Bounds on the magnetization of the t–J model on the two-leg ladder with flux π at n = 7/8

Spin-½ electrons move on an infinite one-dimensional lattice with sites A and B in each cell, and the operators c are projected so that no site is doubly occupied. Each cell's bonds, with the far end's cell offset in brackets, are of two types:
  α: A–A(1), with t = 1; B–B(1), with t = −1
  β (rungs): A–B, with t = 1
Each site has three bonds.

  H = Σ_bonds [−t T_ij + J(S_i·S_j − (1/4) n_i n_j)],

with T_ij = Σ_σ (c†_iσ c_jσ + h.c.), n_i = n_i↑ + n_i↓ and S_i the spin at i. Here J = 1. There are n = 7/8 electrons per site, or 7/4 per cell. Let m be twice the total Sᶻ per site, and e(m) the lowest energy per site at that m. How large can m be in a ground state, with and without a field term −b m?

Bounds are rounded outwards (lower ones down, upper ones up), and the lines' intercepts down. Percentages come from the printed numbers, and the percentage of saturation is rounded up.

Lower bounds come from Anderson's argument. In a symmetry-averaged state equivalent terms have equal means, so one cell of H − μ Σ n_i − 2bSᶻ has the same mean as any cluster operator h with the same total coefficient for each type of term. That mean is at least the lowest level of h over all particle numbers. All sites are equivalent. Symmetries may change signs of c, so within a type a hopping on a bond of opposite t counts with a minus sign. The coefficients are optimized on the sites A0 B0 A1 B1 A2, and then on A0 B0 A1 B1 A2 B2 A3 B3 A4, in 4 s a point. Sites are named by position, so B1 is site B of cell 1. Upper bounds are from matrix-product states of bond dimension up to 56. The gap between the two is given relative to the energy 0.7084 that the lowest trial state gains over uncorrelated sites, filled at random. These have energy −0.2871.

At m = 1/8, with sites numbered from 1 as listed, the coefficients on five sites, at μ = 0.72 and b = 0.25, round to
  h = −0.87 T_13 + 0.39 T_24 − 0.74 T_35 − 0.3 T_12 − 0.7 T_34 + 0.99 S_1·S_3 + 0.15 S_2·S_4 + 0.86 S_3·S_5 + 0.14 S_1·S_2 + 0.86 S_3·S_4 − 0.27 n_1 n_3 − 0.08 n_2 n_4 − 0.15 n_3 n_5 − 0.06 n_1 n_2 − 0.19 n_3 n_4 − 0.27 n_1 − 0.28 n_2 − 0.35 n_3 − 0.27 n_4 − 0.27 n_5 − 0.16 Sᶻ_1 − 0.01 Sᶻ_2 − 0.61 Sᶻ_3 − 0.14 Sᶻ_4 − 0.08 Sᶻ_5.
With 0, 1, 2, … electrons the lowest levels are about 0.00, −1.84, −2.68, −3.39, −3.476, −3.477. The proved minimum gives e ≥ [−3.4770 + 0.72 × 1.75 + 0.25 × 0.25]/2 ≥ −1.0773. A separate certificate, not shown, has less rounded coefficients, and its own minimum over all particle numbers gives −1.0765.

At m = 3/4, the coefficients on five sites, at μ = 0.736 and b = 1.5, round to
  h = −T_13 + T_24 − 0.5 T_12 − 0.5 T_34 + 0.388 S_1·S_3 + 0.846 S_2·S_4 + 0.766 S_3·S_5 + 0.594 S_1·S_2 + 0.406 S_3·S_4 − 0.096 n_1 n_3 − 0.213 n_2 n_4 − 0.191 n_3 n_5 − 0.148 n_1 n_2 − 0.102 n_3 n_4 − 0.628 n_1 − 0.397 n_2 − 0.339 n_3 − 0.491 n_4 + 0.383 n_5 − 0.982 Sᶻ_1 − 1.44 Sᶻ_2 − 1.56 Sᶻ_3 − 1.252 Sᶻ_4 − 0.766 Sᶻ_5.
The levels are about 0.00, −2.24, −4.472, −4.473, −4.473, −4.472. The proved minimum gives e ≥ [−4.4727 + 0.736 × 1.75 + 1.5 × 1.5]/2 ≥ −0.4674. A separate certificate with less rounded coefficients gives −0.4671.

The table's other lower bounds, including all those on 9 sites, come from separate certificates that are not shown. Unless stated otherwise, what follows uses the better lower bound in each row. Full polarization is m = 7/8. Each certificate holds at every m, as a line of slope b below e(m).
m | lower bound, 5 sites | lower bound, 9 sites | upper bound | gap | the better bound's line
0 | −1.0911 | −1.0362 | −0.9955 | 5.7% | −1.0362
1/8 | −1.0765 | −1.0176 | −0.9811 | 5.2% | −1.0668 + 0.393m
3/8 | −0.9233 | −0.8622 | −0.8326 | 4.2% | −1.1754 + 0.835m
1/2 | −0.7988 | −0.7485 | −0.7238 | 3.5% | −1.2365 + 0.976m
5/8 | −0.6546 | −0.6144 | −0.5926 | 3.1% | −1.3269 + 1.14m
3/4 | −0.4671 | −0.4613 | −0.4416 | 2.8% | −1.4461 + 1.313m
7/8 | −0.2796 | −0.2796 | −0.2737 | 0.83% | –
At full polarization any large enough b will do, so no line is listed.

Without a field, no line may lie above a trial energy at the ground state's m. Here the state with m = 0 reaches −0.9955, so m ≤ (−0.9955 + 1.0668)/0.393 ≤ 0.19. That is 22% of saturation at most. By convexity and spin reversal e(0) is the minimum, so full polarization costs at least −0.2796 + 0.9955 = 0.7159 and at most −0.2737 + 1.0362 = 0.7625 per site. To beat the state with m = 3/4, saturation needs b ≥ (−0.2796 + 0.4416)/0.125 ≥ 1.296.

In a field, m minimizes e − bm. A line a + sm and a trial value Φ of e − bm then require a + (s − b)m ≤ Φ.
  At b = 0.3 the state with m = 1/8 reaches −1.0186, so m ≤ (−1.0186 + 1.1754)/(0.835 − 0.3) ≤ 0.30.
  At b = 0.5 the state with m = 1/8 reaches −1.0436, so m ≥ (−1.0436 + 1.0362)/(0 − 0.5) ≥ 0.01 and m ≤ (−1.0436 + 1.1754)/(0.835 − 0.5) ≤ 0.40.
  At b = 0.8 the state with m = 3/8 reaches −1.1326, so m ≥ (−1.1326 + 1.0668)/(0.393 − 0.8) ≥ 0.16 and m ≤ (−1.1326 + 1.3269)/(1.14 − 0.8) ≤ 0.58.
  At b = 1.1 the state with m = 5/8 reaches −1.2801, so m ≥ (−1.2801 + 1.1754)/(0.835 − 1.1) ≥ 0.39 and m ≤ (−1.2801 + 1.4461)/(1.313 − 1.1) ≤ 0.78.

Convexity also brackets the field that holds a given m between chords (lower limits under 0.01 are left out):
  m = 1/8: b ≤ (−0.8326 + 1.0176)/0.25 ≤ 0.74
  m = 3/8: b ≥ (−0.8622 + 0.9811)/0.25 ≥ 0.47 and b ≤ (−0.5926 + 0.8622)/0.25 ≤ 1.08
  m = 1/2: b ≥ (−0.7485 + 0.8326)/0.125 ≥ 0.67 and b ≤ (−0.4416 + 0.7485)/0.25 ≤ 1.23
  m = 5/8: b ≥ (−0.6144 + 0.7238)/0.125 ≥ 0.87 and b ≤ (−0.2737 + 0.6144)/0.25 ≤ 1.37
  m = 3/4: b ≥ (−0.4613 + 0.5926)/0.125 ≥ 1.05 and b ≤ (−0.2737 + 0.4613)/0.125 ≤ 1.51